Density-matrix conditions for a ring of 9 sites with bonds to first and second neighbours in the attractive Hubbard model

The nine sites have one orbital each, and the 18 bonds are 1–2–…–9, 1–3, 1–8, 1–9, 2–4, 2–9, 3–5, 4–6, 5–7, 6–8 and 7–9. The Hamiltonian is H = −Σ tᵢⱼhᵢⱼ + U Σ nᵢ↑nᵢ↓, where hᵢⱼ = Σσ (c†ᵢσ cⱼσ + h.c.) hops along a bond. The hopping tᵢⱼ is −1.5 on 1–2, 1–9, 2–3, 3–4, 4–5, 5–6, 6–7, 7–8 and 8–9, and −1 on the other bonds, with U = −4.

We bound E₀, the lowest energy of this finite lattice model with nine electrons and any spin, by minimizing ⟨H⟩ under conditions that every two-electron density matrix obeys. The dual solutions are verified in interval arithmetic.

Bounds are rounded outwards (lower ones down, upper ones up, after a tiny safety margin that can shift even round values). Gaps, gains and their percentages come from the printed numbers.

The one-electron levels are −2.500 (twice), −1.358 (twice), −1.287 (twice), 2.645 (twice) and 5, so nine free electrons leave an open shell, with one in the two orbitals at −1.287. The best determinant found gives E₀ ≤ −26.720 and a Lanczos vector of spin 1/2 over 15,876 determinants gives E₀ ≤ −27.846, a correlation energy of 1.126.

Averaged over spin rotations and the 18 permutations of the sites that preserve H, the one- and two-electron density matrices have 130 distinct entries, which fix ⟨H⟩ and are tied by ⟨Σnᵢ⟩ = 9 and ⟨c†c(Σnᵢ − 9)⟩ = 0. Condition D asks for ⟨A†A⟩ ≥ 0 for every combination A of products cc, which gives blocks of 45 singlet and 36 triplet pairs. Alone, it lets all 36 electron pairs take the ground state of two electrons with the one-body terms divided by 8. That energy is at least −4.0891 for a singlet and −0.6251 for a triplet, so E₀ ≥ 36×(−4.0891) = −147.2076.

Q does the same for c†c†, and G for c†c less a constant, with 81 charge and 81 spin operators. T1 and T2 ask for ⟨A†A + AA†⟩ ≥ 0 with A made of ccc or of c†cc, in which three-electron terms cancel; T2 has 729 spin-½ and 324 spin-3/2 operators. Symmetry splits the blocks further.

conditions | largest block | seconds | E₀ ≥ | gap/correlation energy
DQ | 25 | 0.08 | −144.001 | 10316%
DG | 41 | 0.3 | −29.339 | 133%
DQG | 41 | 0.3 | −29.329 | 132%
DQG + T1 | 120 | 1.6 | −29.233 | 123%
DQG + T2 terms within a bond | 59 | 0.5 | −29.329 | 132%
DQG + T2 terms on any two sites | 113 | 1 | −29.281 | 127%
DQG + T1 + T2 | 365 | 32 | −29.029 | 105%
DQG at Sᶻ = ½, without the spin average | 81 | 1.9 | −28.662 | 72%

The optima found violate the missing conditions by these lowest eigenvalues, for A with a unit vector of coefficients over distinct products of spin orbitals.

optimum | Q (singlet, triplet) | G (charge, spin) | T1 (spin ½, 3/2) | T2 (spin ½, 3/2)
D | −0.31, −0.31 | −4.6, −4.6 | −0.92, −0.87 | −4.6, −4.6
DQ | imposed | ≈ 0, −3.5 | −0.50, −0.50 | −3.5, −3.5
DG | −0.054, −0.017 | imposed | −0.075, −0.038 | −0.078, −0.040
DQG | imposed | imposed | −0.037, −0.020 | −0.050, −0.031
DQG + T1 | imposed | imposed | imposed | −0.023, −0.015

A most violated T2 operator at the DQG optimum has 0%, 59% and 41% of its weight on one, two and three sites. Of the 0.300 that T1 and T2 gain together, T1 alone brings 32% and T2 within bonds 0%. Taking one block out of DQG lowers its unrounded bound by 114.672 for G's spin block, 0.077 for D's singlets, 0.050 for G's charge block, 0.006 for D's triplets, 0.005 for Q's singlets and 0.003 for Q's triplets. Some of the uncertified optimal moments compare with the symmetry-averaged trial state's as follows.

moment | DQ | DQG | all five | trial state
⟨n₁↑n₁↓⟩ | 4.000 | 0.392 | 0.383 | 0.346
⟨h₁₂⟩ | 0.000 | −0.766 | −0.797 | −0.843
⟨h₁₃⟩ | 0.000 | −0.540 | −0.499 | −0.443
⟨S₁·S₂⟩ | 0.000 | −0.047 | −0.054 | −0.057
⟨S₁·S₃⟩ | 0.000 | −0.022 | −0.023 | −0.014
natural occupation 4 | 1.000 | 1.325 | 1.296 | 1.341
natural occupation 5 | 1.000 | 1.196 | 1.268 | 1.205
natural occupation 6 | 1.000 | 1.196 | 1.268 | 1.205

As the electron number N varies, the first three rungs give these lower bounds.

N | best determinant | trial spin | E₀ ≤ | DQ | DG | DQG | last gap/correlation energy
5 | −14.781 | 1/2 | −15.607 | −43.131 | −16.971 | −16.954 | 163%
6 | −18.321 | 0 | −19.826 | −63.161 | −20.140 | −20.120 | 20%
7 | −20.708 | 1/2 | −21.815 | −87.116 | −23.257 | −23.242 | 129%
8 | −24.232 | 0 | −25.908 | −114.633 | −26.323 | −26.314 | 24%
9 | −26.720 | 1/2 | −27.846 | −144.001 | −29.339 | −29.329 | 132%
10 | −30.284 | 0 | −31.820 | −117.607 | −32.301 | −32.277 | 30%
11 | −32.755 | 1/2 | −33.791 | −94.715 | −35.187 | −35.115 | 128%